Choosing N-representability conditions beyond P, Q and G: 8 electrons in 7 orbitals of the molecule CC[SiH2]O

The molecule C₂H₈OSi (SMILES CC[SiH2]O, with its heavy atoms numbered from the left). Bond lengths in Å: C2–Si 1.90; C2–H8, C2–H9 1.09. We keep 8 electrons in 7 localized RHF/6-31G* orbitals, and freeze the other 34. Filled in the mean field: 1 = σ(C2–H8), 2 = σ(C2–H9), 3 = σ(C2–Si), 4 = p(O). Empty: 5 = σ*(C2–Si), 6 = σ*(C2–H8), 7 = σ*(C2–H9).

H = Σ h_pq E_pq + ½ Σ (pq|rs)(E_pq E_rs − δ_qr E_ps), where E_pq = a_p†a_q + b_p†b_q, and a and b annihilate up and down electrons. Our bounds are for this finite model, defined by these rounded integrals, with h_pq = h_qp, (pq|rs) = (qp|rs) = (rs|pq) and all others zero. Repulsion integrals under 15 were replaced by their mean field. All energies are in millihartree.
h11 = −3258, h22 = −3269, h33 = −3223, h44 = −2394, h55 = −2328, h66 = −2423, h77 = −2423, h12 = −146, h13 = −143, h15 = −40, h16 = −337, h17 = −55, h23 = −143, h24 = 6, h25 = −40, h26 = −55, h27 = −335, h34 = 31, h35 = −376, h36 = −19, h37 = −18, h45 = 28, h56 = 7, h57 = 10, h67 = 44
(11|11) = 681, (11|22) = 404, (11|33) = 402, (11|44) = 174, (11|55) = 342, (11|66) = 631, (11|77) = 416, (22|22) = 682, (22|33) = 403, (22|44) = 179, (22|55) = 344, (22|66) = 418, (22|77) = 632, (33|33) = 614, (33|44) = 228, (33|55) = 473, (33|66) = 414, (33|77) = 413, (44|44) = 722, (44|55) = 278, (44|66) = 171, (44|77) = 175, (55|55) = 424, (55|66) = 351, (55|77) = 352, (66|66) = 636, (66|77) = 432, (77|77) = 636
(12|12) = 17, (13|13) = 20, (16|16) = 155, (17|17) = 20, (23|23) = 20, (26|26) = 20, (27|27) = 155, (35|35) = 101, (36|36) = 22, (37|37) = 21, (45|45) = 16, (56|56) = 15, (57|57) = 15, (67|67) = 22
(11|12) = 21, (11|13) = 19, (11|26) = 28, (11|27) = 92, (11|35) = 94, (11|36) = 27, (11|37) = −17, (11|57) = −18, (22|12) = 21, (22|16) = 93, (22|17) = 28, (22|23) = 20, (22|35) = 94, (22|36) = −17, (22|37) = 26, (22|56) = −18, (33|13) = 22, (33|15) = 20, (33|16) = 92, (33|23) = 22, (33|25) = 20, (33|27) = 92, (33|35) = 68, (33|45) = 20, (33|67) = −22, (44|35) = −34, (44|45) = −69, (55|16) = 74, (55|23) = 15, (55|27) = 74, (55|35) = 35, (66|26) = 20, (66|27) = 101, (66|35) = 105, (66|36) = 17, (77|16) = 101, (77|17) = 20, (77|35) = 104, (77|37) = 17, (77|45) = 15
(12|17) = 16, (12|26) = 16, (12|67) = 15, (13|36) = 17, (16|27) = 41, (16|35) = 43, (17|26) = 15, (17|67) = 18, (23|37) = 17, (26|67) = 18, (27|35) = 43, (36|56) = 16, (37|57) = 16

How cheaply can we bound the energy E of the lowest singlet to within 0.3? The variational 2-RDM (two-electron reduced density matrix) lower bound, or bootstrap, is a semidefinite program. Its unknowns are the one- and two-body moments (expectation values), and it minimizes ⟨H⟩ under conditions that the true state meets. The moments that it finds, the minimizer, need not be those of any state. They can be taken real, and averaged over spin rotations. We start with the sum rules ⟨N⟩ = 8, ⟨E_pq N⟩ = 8⟨E_pq⟩ and ⟨S²⟩ = 0, and with ⟨O†O⟩ ≥ 0 for every O that removes two electrons (the P condition), adds two (Q) or moves one (G). At each step we try further conditions, going on to larger ones, up to a limit, if none gains much. We shortlist them by their results, and from that list keep the cheapest that meets the target, or else the cheapest that gains at least half as much as the best.

For orbital 1, say, α1 = a1†a1, β1 = b1†b1, α1′ = 1 − α1, n1 = E11, m1 = 2 − n1, S1 is its spin, and s1 and d1 project on single and double occupation. A configuration lists the number of electrons in each orbital. The upper bound comes from a truncated configuration-interaction (CI) trial state, here multireference CISD (up to two electrons moved from 2222000, 0222020 or 2022002), at −14587.497. Its main configurations, with their weights rounded down, are 2222000 97.4%, 0222020 0.77%, 2022002 0.76%, 2202200 0.47%, 2112101 0.15%, 1212110 0.15%. We build several such states with the help of full CI, which is affordable here, and pick one with a small error. Full CI also guides the search, by showing how much is left to gain. Numbers are computed in floating point unless they are called proved. Proved bounds are rounded outwards. Unproved energies and gains can be off by 1 in their last digit, as we round them so that they add up. Working uses the printed numbers, an expectation value given without working uses the unrounded moments, and a 0 may be a small number rounded.

Step 1. P, Q and G give −14590.682, which leaves a gap of 3.185. We show a few of the moments, rounded, in units of 10⁻⁴. We mostly pick ones that differ a lot from the trial state's, or that a test below depends on.
moment | meaning | trial state | minimizer
d6 | σ*(C2–H8) doubly occupied | 82 | 96
m2m3 | holes in σ(C2–H9) times holes in σ(C2–Si) | 19 | 127
m3n6 | holes in σ(C2–Si) times electrons in σ*(C2–H8) | 23 | 132
n5n6 | electrons in σ*(C2–Si) times electrons in σ*(C2–H8) | 18 | 126
S2·S6 | spin correlation of σ(C2–H9) and σ*(C2–H8) | 2 | 11
E61² | a pair from σ(C2–H8) to σ*(C2–H8) | −1762 | −1874
E72² | a pair from σ(C2–H9) to σ*(C2–H9) | −1759 | −1874
Against the trial state, the minimizer changes the terms of H that move no electrons by +4.71. Among the others, it saves most on moving a pair from σ(C2–H9) to σ*(C2–H9) (−1.77), then a pair from σ(C2–H8) to σ*(C2–H8) (−1.74), then a pair from σ(C2–Si) to σ*(C2–Si) (−1.05).
With K = n5 + n6 + n7 electrons excited, ⟨K(K − 1)⟩/⟨K⟩ would be 1 for double excitations alone. It is 1.04 in the trial state and 2.10 in the minimizer, whose excitations come in larger bunches.

Erdahl's T1 condition is ⟨O†O + OO†⟩ ≥ 0 for any sum O of products of three annihilators. The three-body terms cancel. T2 is like T1, but for products of a creator followed by two annihilators. The negative eigenvalues of the whole T1 matrix, over spin orbitals, add up to −937 in those units, with most weight on products of the orbitals 136 (6%), 237 (5%), 267 (5%) and 167 (5%). Those of T2 add up to −4512, led by 6†16 (2%), 7†27 (2%), 5†16 (2%) and 1†35 (2%).

To find the numbered tests, we scan thousands of simple inequalities at the minimizer, and pick a few that it breaks, favouring short ones with a large estimated gain.

(1) W = S1·S6 − S2·S6 vanishes unless σ*(C2–H8) has an unpaired electron. If only orbital 1 has one too, W ≥ −¾, and if only 2 has, W ≥ −¼. If both have, W is 0 in the quartet and ±½√3 in the doublets. So, rounding down, W ≥ −⅞ s6.
⟨⅞ s6 + S1·S6 − S2·S6⟩ = ⅞(17) + (−13) − 11 ≈ −9.1, which is impossible. The trial state gives 5.9.

(2) The spin of σ(C2–H9) can couple to σ*(C2–H8) only while that holds one electron, and S2·S6 is −¾ in a singlet and ¼ in a triplet. So S2·S6 ≤ ¼ s6.
⟨¼ s6 − S2·S6⟩ = ¼(17) − 11 = −6.75, which is impossible. The trial state gives 4.4.

T2′ extends T2 by letting each of its two squares add its own single annihilators, on any of the same orbitals, to O. Braces limit O to some orbitals. Three sets in braces give the orbitals for each of O's three factors. We can ask that a few orbitals have a positive reduced density matrix, with only the electron numbers and spins that the other orbitals can complete. Its higher moments are new unknowns, shared with any other condition on those orbitals.
A condition's cost is its number of Lagrange multipliers: one for an equation or inequality, and r(r + 1)/2 for each spin block with r rows, which makes 3724 for P, Q and G. Its least eigenvalue is that of its matrix at the current minimizer, in the moments' units, with a row for each distinct product of operators. Its gain is the rise in the bound when we add it and solve again. A density matrix has a row for each allowed state. Higher moments are chosen to make the least eigenvalue as large as possible, even where kept conditions share them.
To search for good orbitals for a type of condition, we estimate the gains of many choices, solve with up to three of the most promising, and list the best. Other candidates may just take the orbitals of a numbered test. In all we solve with 12 conditions, and list 7.
condition | cost | least eigenvalue | gain
density matrix of {2,6} | 15 | −3.3 | 0.034
(2) for every choice of orbitals | 42 | – | 0.040
density matrix of {1,2,6} | 105 | −0.95 | 0.135
T1 on {1,2}{6,7}{1,2,6,7} | 146 | −13 | 0.840
T1 on {1,2,6,7} | 220 | −13 | 0.945
density matrices of {1,3,5}, {2,3,5} and {2,6,7} | 315 | −1.6 | 0.825
T2′ on {6,7}†{1,2}{6,7} | 336 | −21 | 0.699
We keep T1 on {1,2}{6,7}{1,2,6,7}, and the gap falls to 2.345.

Step 2.
moment | meaning | trial state | minimizer
m1m3 | holes in σ(C2–H8) times holes in σ(C2–Si) | 20 | 120
m1n5 | holes in σ(C2–H8) times electrons in σ*(C2–Si) | 19 | 119
m3n6 | holes in σ(C2–Si) times electrons in σ*(C2–H8) | 23 | 128
n5n6 | electrons in σ*(C2–Si) times electrons in σ*(C2–H8) | 18 | 123
E53² | a pair from σ(C2–Si) to σ*(C2–Si) | −1383 | −1504
⟨K(K − 1)⟩/⟨K⟩ is 1.98, against 1.04 in the trial state.

The negative eigenvalues of T1 add up to −883, led by 367 (7%), 136 (6%), 237 (6%) and 357 (5%). Those of T2 add up to −4191, led by 1†35 (2%), 2†35 (2%), 6†15 (2%) and 7†25 (2%).

(3) This tests the amplitude for moving two electrons from σ(C2–H8) and σ*(C2–Si) to σ(C2–Si) and σ*(C2–H8) with the T2 operators u = b1†a1a5, v = b6†a5a6 and w = b1†a3a6, writing (u,v) for ⟨u†v + vu†⟩.
(u,u) = ⟨α1β1′α5 + α1′β1α5′⟩ = ⟨α1′ − α1′β1′ − α1′α5 + β1′α5⟩ = 102 − 88 − 32 + 28 = 10
(v,v) = ⟨α5α6β6′ + α5′α6′β6⟩ = ⟨β6 + α5α6 − α5β6 − α6β6⟩ = 102 + 32 − 29 − 91 = 14
(w,w) = ⟨β1′α3α6 + β1α3′α6′⟩ = ⟨α3′ − β1′α3′ + β1′α6 − α3′α6⟩ = 79 − 29 + 90 − 33 = 107
(u,v) = ⟨a1†b6†b1a6⟩ = 9
(u,w) = ⟨a3†a6†a5a1⟩ = −37
(v,w) = ⟨−a3†b6†b1a5⟩ = −42
For O = 3u + 3v + 2w, (O,O) = 9(10) + 9(14) + 4(107) + 18(9) + 12(−37) + 12(−42) = −142, which is impossible. The trial state gives 119. Mixing in 142/261 ≈ 54% of the trial state would repair it, so alone it can close at most that much of the gap.

(4) This tests the amplitude for moving two electrons from σ(C2–H8) and σ*(C2–Si) to σ(C2–Si) and σ*(C2–H8) with the T1 operators u = a1a3b6, v = b1a3a6 and w = a1b1a5.
(u,u) = ⟨α1α3β6 + α1′α3′β6′⟩ = ⟨β6 + α1′α3′ − α1′β6 − α3′β6⟩ = 102 + 31 − 90 − 31 = 12
(v,v) = ⟨β1α3α6 + β1′α3′α6′⟩ = ⟨α6 + β1′α3′ − β1′α6 − α3′α6⟩ = 102 + 29 − 90 − 33 = 8
(w,w) = ⟨α1β1α5 + α1′β1′α5′⟩ = ⟨α5 + α1′β1′ − α1′α5 − β1′α5⟩ = 80 + 88 − 32 − 28 = 108
(u,v) = ⟨−a1†b6†b1a6⟩ = −9
(u,w) = ⟨−a3†b6†b1a5⟩ = −42
(v,w) = ⟨−a3†a6†a5a1⟩ = 37
For O = 3u − 3v + 2w, (O,O) = 9(12) + 9(8) + 4(108) − 18(−9) + 12(−42) − 12(37) = −174, which is impossible. The trial state gives 97. So alone it can close at most 174/271 ≈ 64% of the gap.

Doublet or quartet limits O to that spin.
We solve with 14 conditions, and list 8.
condition | cost | least eigenvalue | gain
(4) alone | 1 | – | 0.079
(3) alone | 1 | – | 0.086
T1 on {1}{1,3}{5,6} | 24 | −7.4 | 0.081
T2 on {1,6}†{1,6}{3,5} | 172 | −13 | 0.230
T1 on {1,3,5,6} | 220 | −18 | 0.393
T1 on {1,2,3}{1,2,3}{5,6,7} | 423 | −20 | 0.774
quartet T2 on {1,2,3,6,7}†{2,5,7}{3,5,7} | 465 | −21 | 0.498
T2′ on {2,7}†{3,5}{2,5,7} | 520 | −16 | 0.246
We keep T1 on {1,3,5,6}, and the gap falls to 1.952.

Step 3.
moment | meaning | trial state | minimizer
m2m3 | holes in σ(C2–H9) times holes in σ(C2–Si) | 19 | 126
m2n5 | holes in σ(C2–H9) times electrons in σ*(C2–Si) | 19 | 124
m3n7 | holes in σ(C2–Si) times electrons in σ*(C2–H9) | 23 | 134
n5n7 | electrons in σ*(C2–Si) times electrons in σ*(C2–H9) | 18 | 127
E72² | a pair from σ(C2–H9) to σ*(C2–H9) | −1759 | −1823
⟨K(K − 1)⟩/⟨K⟩ is 1.74, against 1.04 in the trial state.

The negative eigenvalues of T1 add up to −659, led by 357 (8%), 126 (7%), 237 (6%) and 235 (6%). Those of T2 add up to −2949, led by 7†25 (3%), 7†27 (3%), 2†35 (3%) and 2†37 (3%).

(5) This tests the amplitude for moving two electrons from σ(C2–H9) and σ*(C2–Si) to σ(C2–Si) and σ*(C2–H9) with the T1 operators u = a2a5b7, v = b2a5a7, w = a3a7b7 and x = b1a5a6.
(u,u) = ⟨α2α5β7 + α2′α5′β7′⟩ = ⟨α2′ − α2′α5 − α2′β7 + α5β7⟩ = 102 − 33 − 90 + 30 = 9
(v,v) = ⟨β2α5α7 + β2′α5′α7′⟩ = ⟨β2′ − β2′α5 − β2′α7 + α5α7⟩ = 102 − 29 − 90 + 33 = 16
(w,w) = ⟨α3α7β7 + α3′α7′β7′⟩ = ⟨α3′ − α3′α7 − α3′β7 + α7β7⟩ = 76 − 35 − 32 + 91 = 100
(x,x) = ⟨β1α5α6 + β1′α5′α6′⟩ = ⟨β1′ − β1′α5 − β1′α6 + α5α6⟩ = 100 − 12 − 87 + 13 = 14
(u,v) = ⟨−a2†b7†b2a7⟩ = −9
(u,w) = ⟨a3†a7†a5a2⟩ = −36
(u,x) = ⟨−a2†b7†b1a6⟩ = 4
(v,w) = ⟨a3†b7†b2a5⟩ = 41
(v,x) = ⟨a7†b2†b1a6⟩ = −7
(w,x) = 0
For O = 5u − 4v + 3w − 2x, (O,O) = 25(9) + 16(16) + 9(100) + 4(14) − 40(−9) + 30(−36) − 20(4) − 24(41) + 16(−7) − 12(0) = −459, which is impossible. The trial state gives 201. So alone it can close at most 459/660 ≈ 70% of the gap.

(6) This tests the amplitude for moving two electrons from σ(C2–H9) and σ*(C2–Si) to σ(C2–Si) and σ*(C2–H9) with the T2 operators u = b5†a2b7, v = b5†b2a7, w = b3†a2b2 and x = b5†b1a6.
(u,u) = ⟨α2β5′β7 + α2′β5β7′⟩ = ⟨β7 + α2′β5 − α2′β7 − β5β7⟩ = 103 + 29 − 90 − 33 = 9
(v,v) = ⟨β2β5′α7 + β2′β5α7′⟩ = ⟨α7 + β2′β5 − β2′α7 − β5α7⟩ = 103 + 33 − 90 − 30 = 16
(w,w) = ⟨α2β2β3′ + α2′β2′β3⟩ = ⟨β3′ + α2′β2′ − α2′β3′ − β2′β3′⟩ = 76 + 88 − 30 − 33 = 101
(x,x) = ⟨β1β5′α6 + β1′β5α6′⟩ = ⟨α6 + β1′β5 − β1′α6 − β5α6⟩ = 101 + 13 − 87 − 12 = 15
(u,v) = ⟨−a2†b7†b2a7⟩ = −9
(u,w) = ⟨b3†b7†b5b2⟩ = −36
(u,x) = ⟨−a2†b7†b1a6⟩ = 4
(v,w) = ⟨a7†b3†b5a2⟩ = 41
(v,x) = ⟨a7†b2†b1a6⟩ = −7
(w,x) = 0
For O = 5u − 4v + 3w − 2x, (O,O) = 25(9) + 16(16) + 9(101) + 4(15) − 40(−9) + 30(−36) − 20(4) − 24(41) + 16(−7) − 12(0) = −446, which is impossible. The trial state gives 260. So alone it can close at most 446/706 ≈ 63% of the gap.

We solve with 12 conditions, and list 7.
condition | cost | least eigenvalue | gain
(5) alone | 1 | – | 0.151
(6) alone | 1 | – | 0.147
quartet T2 on {2,5,7}†{2,5,7}{3,5,7} | 171 | −17 | 0.278
T1 on {5,7}{6,7}{1,2,3} | 276 | −18 | 0.340
quartet T2 on {2,3,5,7} | 300 | −20 | 0.356
T2 on {3,5}†{1,2}{2,6,7} | 308 | −15 | 0.240
T1 on {2,3}{2,5,6,7}{3,5,6,7} | 573 | −23 | 0.493
We keep quartet T2 on {2,5,7}†{2,5,7}{3,5,7}, and the gap falls to 1.674.

Step 4. The unit is now 10⁻⁵.
moment | meaning | trial state | minimizer
m1m3 | holes in σ(C2–H8) times holes in σ(C2–Si) | 196 | 522
m1n7 | holes in σ(C2–H8) times electrons in σ*(C2–H9) | 190 | 690
m3n6 | holes in σ(C2–Si) times electrons in σ*(C2–H8) | 234 | 567
n6n7 | electrons in σ*(C2–H8) times electrons in σ*(C2–H9) | 150 | 674
E53² | a pair from σ(C2–Si) to σ*(C2–Si) | −13832 | −14650
Against the trial state, the minimizer changes the terms of H that move no electrons by +3.51. Among the others, it saves most on moving a pair from σ(C2–Si) to σ*(C2–Si) (−0.83), then a pair from σ(C2–H9) to σ*(C2–H9) (−0.73), then a pair from σ(C2–H8) to σ*(C2–H8) (−0.73).
⟨K(K − 1)⟩/⟨K⟩ is 1.48, against 1.04 in the trial state.

The negative eigenvalues of T1 add up to −4300, led by 267 (7%), 127 (7%), 167 (7%) and 235 (7%). Those of T2 add up to −18446, led by 7†35 (3%), 1†27 (3%), 7†27 (3%) and 2†16 (3%).

(7) This tests the amplitude for moving an electron from σ(C2–H9) to σ(C2–Si) with the T1 operators u = a3a5a6, v = a2a5a6 and w = a3a6a7.
(u,u) = ⟨α3α5α6 + α3′α5′α6′⟩ = ⟨α3′ − α3′α5 − α3′α6 + α5α6⟩ = 742 − 715 − 150 + 132 = 9
(v,v) = ⟨α2α5α6 + α2′α5′α6′⟩ = ⟨α2′ − α2′α5 − α2′α6 + α5α6⟩ = 1006 − 154 − 156 + 132 = 828
(w,w) = ⟨α3α6α7 + α3′α6′α7′⟩ = ⟨α3′ − α3′α6 − α3′α7 + α6α7⟩ = 742 − 150 − 170 + 131 = 553
(u,v) = ⟨−a3†a2 + a3†a2α5 + a3†a2α6⟩ = −116 + 35 + (−24) = −105
(u,w) = ⟨a7†a5α3′ − a7†a5α6⟩ = −10 − (−83) = 73
(v,w) = ⟨−a3†a7†a5a2⟩ = 347
For O = 5u + v − w, (O,O) = 25(9) + 828 + 553 + 10(−105) − 10(73) − 2(347) = −868, which is impossible. The trial state gives 581. So alone it can close at most 868/1449 ≈ 60% of the gap.

(8) This tests the amplitude for moving an electron from σ(C2–H9) to σ(C2–Si) with the T2 operators u = b1†a3a5, v = b1†a2a5, w = b1†a3a7 and x = b3†a1a5.
(u,u) = ⟨β1′α3α5 + β1α3′α5′⟩ = ⟨α3′ − β1′α3′ + β1′α5 − α3′α5⟩ = 9
(v,v) = ⟨β1′α2α5 + β1α2′α5′⟩ = ⟨α2′ − β1′α2′ + β1′α5 − α2′α5⟩ = 771
(w,w) = ⟨β1′α3α7 + β1α3′α7′⟩ = ⟨α3′ − β1′α3′ + β1′α7 − α3′α7⟩ = 636
(x,x) = ⟨α1β3′α5 + α1′β3α5′⟩ = ⟨α1′ − α1′β3′ − α1′α5 + β3′α5⟩ = 1323
(u,v) = ⟨−a3†a2 + a3†a2β1′ + a3†a2α5⟩ = −116
(u,w) = ⟨a7†a5β1′ − a7†a5α3′⟩ = −55
(u,x) = ⟨−a3†b3†b1a1⟩ = −122
(v,w) = ⟨a3†a7†a5a2⟩ = −347
(v,x) = ⟨−a2†b3†b1a1⟩ = 17
(w,x) = 0
For O = 11u + 2v + 2w + x, (O,O) = 121(9) + 4(771) + 4(636) + 1323 + 44(−116) + 44(−55) + 22(−122) + 8(−347) + 4(17) + 4(0) = −4876, which is impossible. The trial state gives 3019. So alone it can close at most 4876/7895 ≈ 62% of the gap.

We solve with 24 conditions, and list 12.
condition | cost | least eigenvalue | gain
(8) alone | 1 | – | 0.030
(7) alone | 1 | – | 0.026
(8) with any coefficients | 10 | −39 | 0.036
T1 on {2,3,7} | 37 | −11 | 0.003
T1 on {6}{2,3}{5,7} | 46 | −56 | 0.049
quartet T2 on {2,6,7}†{1,6,7}{2,6,7} | 171 | −26 | 0.124
quartet T2 on {1,2,6,7} | 300 | −34 | 0.196
density matrices of {1,2,3}, {1,3,5}, {2,3,5} and {2,4,5} | 420 | −5.8 | 0.115
T1 on {2,3}{2,5,6,7}{3,5,6,7} | 573 | −105 | 0.215
T2′ on {3,5,7}†{2,7}{2,3,7} | 573 | −40 | 0.059
T1 on {1,2,3,6,7} | 875 | −94 | 0.533
T2′ on {1,2,3,6,7}†{2,7}{1,2,7} | 1395 | −80 | 0.168
We keep T1 on {1,2,3,6,7}, and the gap falls to 1.141.

Step 5.
moment | meaning | trial state | minimizer
m1n7 | holes in σ(C2–H8) times electrons in σ*(C2–H9) | 190 | 562
m2n6 | holes in σ(C2–H9) times electrons in σ*(C2–H8) | 191 | 569
m2n7 | holes in σ(C2–H9) times electrons in σ*(C2–H9) | 3430 | 3581
n6n7 | electrons in σ*(C2–H8) times electrons in σ*(C2–H9) | 150 | 539
E53² | a pair from σ(C2–Si) to σ*(C2–Si) | −13832 | −14599
⟨K(K − 1)⟩/⟨K⟩ is 1.44, against 1.04 in the trial state.

The negative eigenvalues of T1 add up to −2374, led by 127 (7%), 235 (7%), 357 (7%) and 126 (7%). Those of T2 add up to −10366, led by 7†27 (3%), 1†35 (3%), 2†35 (3%) and 7†35 (3%).

(9) This tests the amplitude for moving an electron from σ*(C2–Si) to σ*(C2–H9) with the T1 operators u = a1a2a7, v = a1a2a5 and w = a1a3a7.
(u,u) = ⟨α1α2α7 + α1′α2′α7′⟩ = ⟨α7 + α1′α2′ − α1′α7 − α2′α7⟩ = 992 + 80 − 123 − 945 = 4
(v,v) = ⟨α1α2α5 + α1′α2′α5′⟩ = ⟨α5 + α1′α2′ − α1′α5 − α2′α5⟩ = 732 + 80 − 135 − 149 = 528
(w,w) = ⟨α1α3α7 + α1′α3′α7′⟩ = ⟨α7 + α1′α3′ − α1′α7 − α3′α7⟩ = 992 + 136 − 123 − 156 = 849
(u,v) = ⟨a7†a5 − a7†a5α1′ − a7†a5α2′⟩ = −3 − (−67) − (−2) = 66
(u,w) = ⟨−a3†a2α1′ + a3†a2α7⟩ = −17 + 72 = 55
(v,w) = ⟨a3†a7†a5a2⟩ = −353
For O = 6u − v − w, (O,O) = 36(4) + 528 + 849 − 12(66) − 12(55) + 2(−353) = −637, which is impossible. The trial state gives 624. So alone it can close at most 637/1261 ≈ 51% of the gap.

Three-positivity is ⟨O†O⟩ ≥ 0 for every O with terms of degree one and three, with the three-body moments as new unknowns.
We solve with 24 conditions, and list 11.
condition | cost | least eigenvalue | gain
(9) alone | 1 | – | 0.016
T1 on {1}{2,3}{5,7} | 46 | −22 | 0.021
T1 on {2,3,5,7} | 220 | −36 | 0.060
T1 on {2,3}{2,5,6,7}{3,5,6,7} | 573 | −45 | 0.085
density matrix of {3,5,6,7} | 902 | −2.7 | 0.255
quartet T2 on {2,6,7}†{1,3,5,6,7}{2,3,5,6,7} | 1035 | −64 | 0.266
three-positivity on {2,3,5} | 1094 | −10 | 0.033
quartet T2 on {1,2,3,5,7} | 1275 | −62 | 0.280
T1 on {1,2,6}{5,6,7}{1,2,3,6,7} | 1446 | −85 | 0.265
T1 on {1,2,3,5,6,7} | 2695 | −111 | 0.550
T2 on {5,6,7}†{5,6,7}{1,2,3,6} | 2976 | −95 | 0.336
We keep quartet T2 on {1,2,3,5,7}, and the gap falls to 0.861.

Step 6. The unit is now 10⁻⁴.
moment | meaning | trial state | minimizer
m1n5 | holes in σ(C2–H8) times electrons in σ*(C2–Si) | 19 | 46
n5n6 | electrons in σ*(C2–Si) times electrons in σ*(C2–H8) | 18 | 45
n6n7 | electrons in σ*(C2–H8) times electrons in σ*(C2–H9) | 15 | 40
E53² | a pair from σ(C2–Si) to σ*(C2–Si) | −1383 | −1448
E61E72 | electrons from σ(C2–H8) to σ*(C2–H8) and from σ(C2–H9) to σ*(C2–H9) | −504 | −571
⟨K(K − 1)⟩/⟨K⟩ is 1.30, against 1.04 in the trial state.

The negative eigenvalues of T1 add up to −132, led by 126 (8%), 167 (7%), 235 (6%) and 357 (6%). Those of T2 add up to −579, led by 6†35 (3%), 6†16 (3%), 7†27 (3%) and 5†16 (3%).

We solve with 9 conditions, and list 5.
condition | cost | least eigenvalue | gain
quartet T2 on {1,3,5,6,7} | 1275 | −3.4 | 0.080
density matrices of {1,2,6,7} and {1,3,5,6} | 1804 | −0.18 | 0.269
T1 on {1,2,3,5,6,7} | 2695 | −5.8 | 0.281
all of T1 | 6958 | −6.0 | 0.334
T2′ on {3,5,6,7}†{5,6,7}{1,2,3,5,6,7} | 8436 | −7.0 | 0.311
We keep the density matrices of {1,2,6,7} and {1,3,5,6}, and the gap falls to 0.592.

Step 7.
moment | meaning | trial state | minimizer
m2m3 | holes in σ(C2–H9) times holes in σ(C2–Si) | 19 | 34
m2n5 | holes in σ(C2–H9) times electrons in σ*(C2–Si) | 19 | 35
n5n7 | electrons in σ*(C2–Si) times electrons in σ*(C2–H9) | 18 | 36
E53² | a pair from σ(C2–Si) to σ*(C2–Si) | −1383 | −1418
E72² | a pair from σ(C2–H9) to σ*(C2–H9) | −1759 | −1778
Against the trial state, the minimizer changes the terms of H that move no electrons by +1.49. Among the others, it saves most on moving a pair from σ(C2–Si) to σ*(C2–Si) (−0.35), then a pair from σ(C2–H9) to σ*(C2–H9) (−0.29), then two electrons from σ(C2–H8) and σ(C2–H9) to σ*(C2–H8) and σ*(C2–H9) (−0.28).

The negative eigenvalues of T1 add up to −51, led by 467 (9%), 355 (7%), 237 (7%) and 356 (6%). Those of T2 add up to −260, led by 7†27 (4%), 7†35 (3%), 5†27 (3%) and 2†47 (3%).

We solve with 12 conditions, and list 8.
condition | cost | least eigenvalue | gain
density matrices of {2,4,5}, {2,4,6}, {3,4,6} and {4,5,6} | 420 | −0.04 | 0.012
density matrix of {2,3,5,7} | 902 | −0.08 | 0.084
T1 on {1,2,3,4,5,7} | 2695 | −1.6 | 0.034
three-positivity on {2,3,5,7} | 5732 | −1.6 | 0.052
all of T1 | 6958 | −3.1 | 0.160
T2′ on {1,2,3,4,5,7}†{3,4}{1,2,5,7} | 7062 | −0.90 | 0.016
quartet T2 on {1,2,3,5,6,7}†{1,3,4,5,6,7}{2,3,4,5,6,7} | 8001 | −2.4 | 0.187
three-positivity on {1,2,3,5,7} | 21330 | −2.9 | 0.201
We keep all of T1, and the gap falls to 0.432.

Step 8.
moment | meaning | trial state | minimizer
m3 | holes in σ(C2–Si) | 134 | 139
n5 | electrons in σ*(C2–Si) | 132 | 137
m2n5 | holes in σ(C2–H9) times electrons in σ*(C2–Si) | 19 | 25
E53² | a pair from σ(C2–Si) to σ*(C2–Si) | −1383 | −1408
E61E72 | electrons from σ(C2–H8) to σ*(C2–H8) and from σ(C2–H9) to σ*(C2–H9) | −504 | −546

condition | cost | least eigenvalue | gain
density matrices of {1,2,3}, {1,2,4}, {1,2,5} and {4,5,7} | 420 | −0.02 | 0.002
three-positivity on {1,2,3,5,7} | 21330 | −0.68 | 0.078
We keep three-positivity on {1,2,3,5,7}, and the gap falls to 0.354.

We stop here, at our limit of eight steps.

These eight additions cost 32779, and fall short of the target. Leaving out each addition in turn would lose 0.000, 0.000, 0.000, 0.000, 0.000, 0.059, 0.037 and 0.078. For comparison, P, Q and G would leave 0.531 with all of T1 at a cost of 6958, or 0.121 with all of T2′ at a cost of 74781.

For the conditions that we kept, the Lagrange multipliers write H as a constant plus terms with nonnegative expectation values (a sum-of-squares certificate, too long to print). Rounding them and the trial state, checking in exact arithmetic and rounding the result outwards proves −14587.852 ≤ E ≤ −14587.496.
Evaluating the certificate in the trial state shows where the remaining gap is, rounded so as to add up: 0.002 in P, 0.012 in Q, 0.195 in G, 0.041 in the density matrices of {1,2,6,7} and {1,3,5,6}, 0.059 in all of T1 and 0.045 in three-positivity on {1,2,3,5,7}. The other conditions have under 0.001 each. Full CI gives −14587.575, so 0.078 of the gap is the trial state's own error.